Intermediate Hamiltonians for a soft-core van der Waals well

In the continuum in three dimensions, H = −∇² + V(r) (ħ = 1, mass ½), with V(r) = −15/(1 + r⁶). Bound the lowest level E with ℓ = 0 and with ℓ = 1, by splitting off a solvable Coulomb Hamiltonian H₀ and projecting the rest on N functions. Errors, in brackets, are relative to the binding energy.

Bounds are rounded outwards (lower ones down, upper ones up), and the Sturmians' κ and Z in the safe direction. Errors come from the printed numbers.

Write H = H₀ + W with W > 0. By Cauchy–Schwarz, W ≥ Σ|i⟩(B⁻¹)ᵢⱼ⟨j| for any N functions, where Bᵢⱼ = ⟨i|1/W|j⟩. Bazley takes H₀'s lowest eigenstates, so the levels are bounded below by those of an N×N matrix, but capped at the first level of H₀ that is left out. Ritz's upper bound uses ⟨i|W|j⟩ in place of B⁻¹. Integrals and eigenvalues are enclosed in interval arithmetic, and errors are measured from the middle of a validated node count's interval. The tables give that matrix's lowest eigenvalue, the cap, and the resulting bounds.

For ℓ = 0, −8.05188 < E < −8.05187. The base potential −10.1/r leaves W = 10.1/r − 15/(1 + r⁶). H₀'s levels begin −25.5025, −6.375625 and about −2.83361, and its first two reduced radial functions are r e^(−101r/20) and (1 − 101r/40)r e^(−101r/40). In the first, ⟨1/W⟩ ≈ 0.108103, whose inverse 9.25044 replaces ⟨W⟩ ≈ 36.1880. For N = 2, with normalized functions, B ≈ [[0.108103, −0.111160], [−0.111160, 0.394106]] and B⁻¹ ≈ [[13.0294, 3.67502], [3.67502, 3.57395]].
N | matrix's lowest | cap | lower | Ritz
1 | −16.252 | −6.375625 | −16.26 (102%) | 10.7 (233%)
2 | −13.711 | −2.83361 | −13.72 (70%) | −5.67 (30%)
3 | −13.234 | −1.59391 | −13.24 (64%) | −6.15 (24%)
4 | −13.047 | −1.0201 | −13.05 (62%) | −6.31 (22%)
6 | −12.9002 | −0.520459 | −12.91 (60%) | −6.43 (20%)

The deeper base −39/r, tuned for N = 6, has the levels −380.25, −95.0625 and −42.25. In its lowest state, ⟨1/W⟩ ≈ 0.00205427, whose inverse 486.791 replaces ⟨W⟩ ≈ 745.500. For N = 2, with normalized functions, B ≈ [[0.00205427, −0.000820355], [−0.000820355, 0.00915494]] and B⁻¹ ≈ [[504.857, 45.2392], [45.2392, 113.284]].
N | matrix's lowest | cap | lower | Ritz
1 | 106.5 | −95.0625 | −95.1 (1080%) | 366 (4650%)
2 | 1.586 | −42.25 | −42.3 (425%) | 8.9 (211%)
3 | −7.9724 | −1521/64 | −23.8 (196%) | −7.48 (7.1%)
4 | −8.1467 | −15.21 | −15.21 (89%) | −7.94 (1.4%)
6 | −8.1486 | −1521/196 | −8.149 (1.2%) | −7.965 (1.1%)
The cap sets the lower bound on E at N = 1, 2, 3 and 4.

Bound Coulomb states are not complete, but the Sturmians Sₙ, which are r e^(−κr) times Laguerre polynomials orthonormal in the weight 1/r, are. With a base −Z/r, they make H₀ + κ² diagonal, with entries 2κ(n + 1) − Z for n = 0, 1, …. Projecting W on Sₙ/r then proves E ≥ −κ² if that diagonal plus B⁻¹ is positive, and no omitted entry is negative. Any Z ≥ 9.6 keeps W positive, and Z is taken about as large as the omitted entries allow. The Ritz column uses its own κ, at which −κ² is its result. For N = 1, κ = 2.95 and Z = 11.7 give the entries −5.8 and 0.1, and B⁻¹ ≈ 5.80395 lifts the first to 0.0040. For N = 2, κ = 2.863 and Z = 17.1 give the entries −11.374, −5.648 and 0.078. Then B ≈ [[0.08472835, −0.01647856], [−0.01647856, 0.09147387]], and the sum [[0.856947, 2.20334], [2.20334, 5.68101]] has determinant 0.014.
N | κ | Z | lower | Sturmian Ritz | time
1 | 2.95 | 11.7 | −8.71 (8.2%) | −6.35 (21%) | 0.2 s
2 | 2.863 | 17.1 | −8.20 (1.8%) | −7.59 (5.7%) | 0.6 s
3 | 2.848 | 22 | −8.112 (0.75%) | −7.92 (1.6%) | 1.1 s
4 | 2.8406 | 28 | −8.070 (0.23%) | −7.952 (1.2%) | 1.5 s
6 | 2.83833 | 39 | −8.0562 (0.054%) | −8.040 (0.15%) | 2.5 s
From below, three Sturmians beat the best result with six bound states.

For ℓ = 1, −2.5603 < E < −2.5602. With the base −10.1/r, H₀'s levels begin −6.375625, −10201/3600 and about −1.59391, and its first two reduced radial functions are r²e^(−101r/40) and (1 − 101r/120)r²e^(−101r/60). In the first, ⟨1/W⟩ ≈ 0.464051, whose inverse 2.15494 replaces ⟨W⟩ ≈ 4.28675. For N = 2, with normalized functions, B ≈ [[0.4640511, 0.09317644], [0.09317644, 0.3025486]] and B⁻¹ ≈ [[2.29697, −0.707403], [−0.707403, 3.52311]].
N | matrix's lowest | cap | lower | Ritz
1 | −4.221 | −2.83361 | −4.23 (65%) | −2.08 (19%)
2 | −4.181 | −1.59391 | −4.19 (64%) | −2.08 (19%)
3 | −4.162 | −1.0201 | −4.17 (63%) | −2.08 (19%)
4 | −4.153 | −0.708403 | −4.16 (62%) | −2.08 (19%)
6 | −4.144 | −0.398477 | −4.15 (62%) | −2.08 (19%)

The deeper base −25/r, tuned for N = 6, has the levels −625/16, −625/36 and −625/64. In its lowest state, ⟨1/W⟩ ≈ 0.0219779, whose inverse 45.5003 replaces ⟨W⟩ ≈ 63.5144. For N = 2, with normalized functions, B ≈ [[0.02197786, −0.009155124], [−0.009155124, 0.05212830]] and B⁻¹ ≈ [[49.09186, 8.621844], [8.621844, 20.69766]].
N | matrix's lowest | cap | lower | Ritz
1 | 6.438 | −625/36 | −17.4 (580%) | 24.5 (1060%)
2 | −2.56554 | −625/64 | −9.77 (282%) | −2.529 (1.2%)
3 | −2.5714 | −6.25 | −6.25 (144%) | −2.534 (1.0%)
4 | −2.5733 | −625/144 | −4.35 (70%) | −2.544 (0.63%)
6 | −2.5736 | −625/256 | −2.574 (0.54%) | −2.548 (0.48%)
The cap sets the lower bound on E at N = 1, 2, 3 and 4.

With Sturmians, the entries are 2κ(n + 2) − Z. For N = 1, κ = 1.88 and Z = 11.1 give the entries −3.58 and 0.18, and B⁻¹ ≈ 3.60061 lifts the first to 0.021. For N = 2, κ = 1.73 and Z = 13.8 give the entries −6.88, −3.42 and 0.04. Then B ≈ [[0.1373632, 0.03772575], [0.03772575, 0.1068862]], and the sum [[1.18141, −2.84529], [−2.84529, 6.94000]] has determinant 0.10.
N | κ | Z | lower | Sturmian Ritz | time
1 | 1.88 | 11.1 | −3.54 (38%) | none found | 0.1 s
2 | 1.73 | 13.8 | −3.00 (17%) | none found | 0.4 s
3 | 1.664 | 16.6 | −2.77 (8.2%) | −2.25 (12%) | 1 s
4 | 1.631 | 19.5 | −2.661 (3.9%) | −2.25 (12%) | 1.8 s
6 | 1.6097 | 25 | −2.592 (1.2%) | −2.45 (4.3%) | 2.8 s
From below, these Sturmians don't beat the best result with six bound states.